The best order of 6 unequal ions in a quartic well

6 classical particles move on the x axis: 2 of kind A (charge q = 1, trap energy 0.25x⁴), 2 of kind B (charge q = 3, trap energy 0.75x⁴) and 2 of kind C (charge q = 9, trap energy 2.25x⁴). A pair at distance r adds qq′/r. Find the order in the ground state, and enclose its energy E₀.

Bounds, including the cost of other orders, are rounded outwards (lower ones down, upper ones up), and the closest rival's energy down and its slack up. Percentages come from the printed bounds.

In a fixed order each pair energy is convex in x′ − x, so it lies above its tangent at trial positions, a constant force qq′/r². The particles then decouple. With G the net force on one from the others, minimizing qx⁴/4 − Gx gives E ≥ E_trial − Σ [qx⁴/4 − Gx + ¾(G⁴/q)^(1/3)] for that whole order. Take ACBBCA at −2.36, −1.48, −0.38, 0.38, 1.48, 2.36. For each later particle, a row gives the distance, the pair energy and the force on that particle.
A₁ | 0.88, 10.227, 11.6219 | 1.98, 1.515, 0.7652 | 2.74, 1.095, 0.3996 | 3.84, 2.344, 0.6104 | 4.72, 0.212, 0.0449
C₂ | 1.1, 24.545, 22.314 | 1.86, 14.516, 7.8044 | 2.96, 27.365, 9.2449 | 3.84, 2.344, 0.6104
B₃ | 0.76, 11.842, 15.5817 | 1.86, 14.516, 7.8044 | 2.74, 1.095, 0.3996
B₄ | 1.1, 24.545, 22.314 | 1.98, 1.515, 0.7652
C₅ | 0.88, 10.227, 11.6219
particle | G | qx³ | slack
A₁ | −13.442 | −13.1443 | 0.0026
C₂ | −28.3518 | −29.1761 | 0.0058
B₃ | −0.7065 | −0.1646 | 0.074
B₄ | 0.7065 | 0.1646 | 0.074
C₅ | 28.3518 | 29.1761 | 0.0058
A₆ | 13.442 | 13.1443 | 0.0026
The rows' pair energies sum to 15.393 + 68.77 + 27.453 + 26.06 + 10.227, and the trap adds 37.132. The minimum for ACBBCA is therefore in [184.87, 185.04].

trial for ACBBCA | lower | upper | gap/E₀
equal spacing 0.9 from −2.25, matched to the equilibrium | 131 | 189 | 31%
equilibrium rounded to 0.1 | 182.8 | 185.2 | 1.3%
equilibrium rounded to 0.01 | 184.87 | 185.04 | 0.092%
equilibrium rounded to 0.001 | 185.02938 | 185.02960 | 0.00012%

The closest rival, ACABBC, taken at −2.373, −1.49, −0.658, −0.114, 0.622, 1.681, has the unbalanced forces 0.01, −0.056, 0.013, −0.004, 0.036, −0.048, so it can't go below its energy less its slack, 185.707 − 0.001 = 185.706. Certifying all 48 orders (up to reflection) at their equilibria, in interval arithmetic, took 0.1 s. The table has the lowest 14 and the highest two.
rank | order | spacings | E, at least
1 | ACBBCA | 0.89, 1.09, 0.77, 1.09, 0.89 | 185.02958
2 | ACABBC | 0.88, 0.83, 0.54, 0.74, 1.06 | 185.707
3 | ACBBAC | 0.88, 1.07, 0.74, 0.54, 0.82 | 185.760
4 | ACBABC | 0.88, 1.06, 0.53, 0.53, 1.05 | 185.881
5 | ACBACB | 0.89, 1.10, 0.58, 0.89, 1.04 | 186.22
6 | AACBBC | 0.38, 0.80, 1.11, 0.76, 1.08 | 186.27
7 | ACABCB | 0.89, 0.86, 0.57, 1.13, 1.04 | 186.29
8 | CABBAC | 0.81, 0.53, 0.71, 0.53, 0.81 | 186.60
9 | CABABC | 0.81, 0.52, 0.51, 0.51, 1.03 | 186.77
10 | BCABAC | 1.03, 0.86, 0.56, 0.54, 0.83 | 186.88
11 | CAABBC | 0.79, 0.34, 0.50, 0.72, 1.04 | 186.91
12 | BCAABC | 1.03, 0.84, 0.37, 0.53, 1.06 | 187.07
13 | CBAABC | 1.03, 0.50, 0.33, 0.50, 1.03 | 187.10
14 | AACBCB | 0.38, 0.81, 1.16, 1.17, 1.05 | 187.12
47 | BABACC | 0.48, 0.47, 0.52, 0.85, 1.53 | 191.77
48 | BAABCC | 0.47, 0.31, 0.47, 1.08, 1.53 | 192.48
The first equilibrium's energy is at most 185.02959. So 185.02958 ≤ E₀ ≤ 185.02959, and the ground state is ACBBCA. Any inequivalent order costs at least 0.67 more, about 0.36% of E₀.